Glauber dynamics of the Ising antiferromagnet on the two-leg ladder

Every site of the two-leg ladder (each site has 2 leg bonds and 1 rung bond) has a spin + or −. A configuration's weight has a factor 1/2 per leg bond with equal spins and 1/3 per rung bond with equal spins. At rate 1 each site is redrawn given the rest. Bound the generator's least nonzero decay rate Δ, for all large periodic systems whose length is a multiple of 6 cells.

All bounds and ranges are rounded outwards (lower limits down, upper ones up). The percentage width comes from the printed bounds.

Dobrushin's bound. A one-site difference between two coupled copies heals at rate 1. It spreads to a neighbour no faster than its influence, the total variation by which it changes that neighbour's law. So Δ ≥ 1 − Σ influence. Throughout, outside neighbours are treated as independent, even if shared or adjacent, which only adds cases. A site's law, as one neighbour (the partner) changes, with one row for each value of its odds:
other neighbours | odds +:− without the partner | P(+) if the partner is +, − | influence
leg bond:
leg +, rung + | 1:6 | 1/13, 1/4 | 9/52
leg +, rung − | 3:2 | 3/7, 3/4 | 9/28
leg −, rung + | 2:3 | 1/4, 4/7 | 9/28
leg −, rung − | 6:1 | 3/4, 12/13 | 9/52
rung bond:
leg ++ | 1:4 | 1/13, 3/7 | 32/91
leg +− | 1:1 | 1/4, 3/4 | 1/2
leg −− | 4:1 | 4/7, 12/13 | 32/91
Here 1 − (2·9/28 + 1·1/2) is −1/7, so it fails.

Pairs. Minus the generator is a sum H of projectors hₓ = 1 − (conditional average over site x), which commute unless adjacent, so H² ≥ H + Σ{h,h′} over bonds. Also {h,h′} ≥ −c(h + h′), with c the two sites' maximal correlation given the rest. The largest distinct values:
bond | their odds without each other | joint weights | c²
leg | 3:2, 3:2 | [[9,12], [12,4]] | 108²/(21·16·21·16) = 81/784
rung | 1:1, 1:1 | [[1,3], [3,1]] | 8²/(4·4·4·4) = 1/4
So the largest c on each bond equals the largest influence, and this gains nothing on Dobrushin.

The coefficient of h may depend on the other sites, which h leaves alone. An exact check shows {h,h′} + ah + a′h′ ≥ 0 with these a, listed by the site's odds without its partner, for partner +, −:
leg bond: 1:6 → 0.277, 0.163; 3:2 → 0.322, 0.322; 2:3 → 0.322, 0.322; 6:1 → 0.163, 0.277
rung bond: 1:4 → 0.432, 0.341; 4:1 → 0.341, 0.432; 1:1 → 0.501, 0.501
Over its bonds, a site's a add up to 2·0.277 + 0.432 = 0.986 amid leg ++, rung +; 0.163 + 0.322 + 0.501 = 0.986 amid leg +−, rung +; 2·0.322 + 0.341 = 0.985 amid leg ++, rung −; 0.322 + 0.163 + 0.501 = 0.986 amid leg +−, rung −; 2·0.322 + 0.341 = 0.985 amid leg −−, rung +; 2·0.277 + 0.432 = 0.986 amid leg −−, rung −. The largest possible sum is 0.986, so Δ ≥ 0.014.

Clusters. A semidefinite program shares the products in H² among the bonds and the connected sets of k sites, so that each set's Σb{h,h′} + Σah is ≥ 0 for every boundary. Then Δ ≥ 1 − Σa, summed over the sets that contain a site.
k | shapes | boundary cases | Δ ≥ (each a constant) | Δ ≥ (each a depends on the neighbours) | unknowns in the latter | seconds
2 | 2 | 16 | fails (≈ −0.14) | 0.0161 | 14 | 0.02
3 | 2 | 60 | fails (≈ −0.021) | 0.0567 | 55 | 0.07
4 | 5 | 173 | 0.0546 | 0.0895 | 125 | 0.9
5 | 6 | 482 | 0.0720 | 0.0978 | 264 | 21
Without the positive products of non-neighbours, k = 5 gives 0.0745.

Upper bound. Δ ≤ ⟨H²⟩/⟨H⟩ for any test function. Take Σεₓuₓ, with u = 1, −1 on +, − and ε alternating in sign. With dₓ = hₓuₓ, the ratio is 1 + 2Σ_bonds Re(ε*ε′)⟨dd′⟩/Σ_sites |ε|²⟨d²⟩. Each average lies between its extremes over all boundary conditions of a surrounding patch:
patch | ⟨d²⟩ | ⟨dd′⟩ leg | ⟨dd′⟩ rung | Δ ≤
6 sites (0.01 s) | 0.511 to 0.602 | 0.106 to 0.172 | 0.208 to 0.264 | 0.303
10 sites (0.01 s) | 0.546 to 0.568 | 0.12 to 0.128 | 0.228 to 0.243 | 0.177
14 sites (0.03 s) | 0.554 to 0.56 | 0.123 to 0.126 | 0.234 to 0.238 | 0.143
20 sites (0.6 s) | 0.5569 to 0.5579 | 0.1242 to 0.1245 | 0.2353 to 0.2358 | 0.133
Per cell, the last is 1 + (−4·0.1242 − 2·0.2353)/(2·0.5579). So 0.0978 ≤ Δ ≤ 0.133, a width of 26% of the upper bound.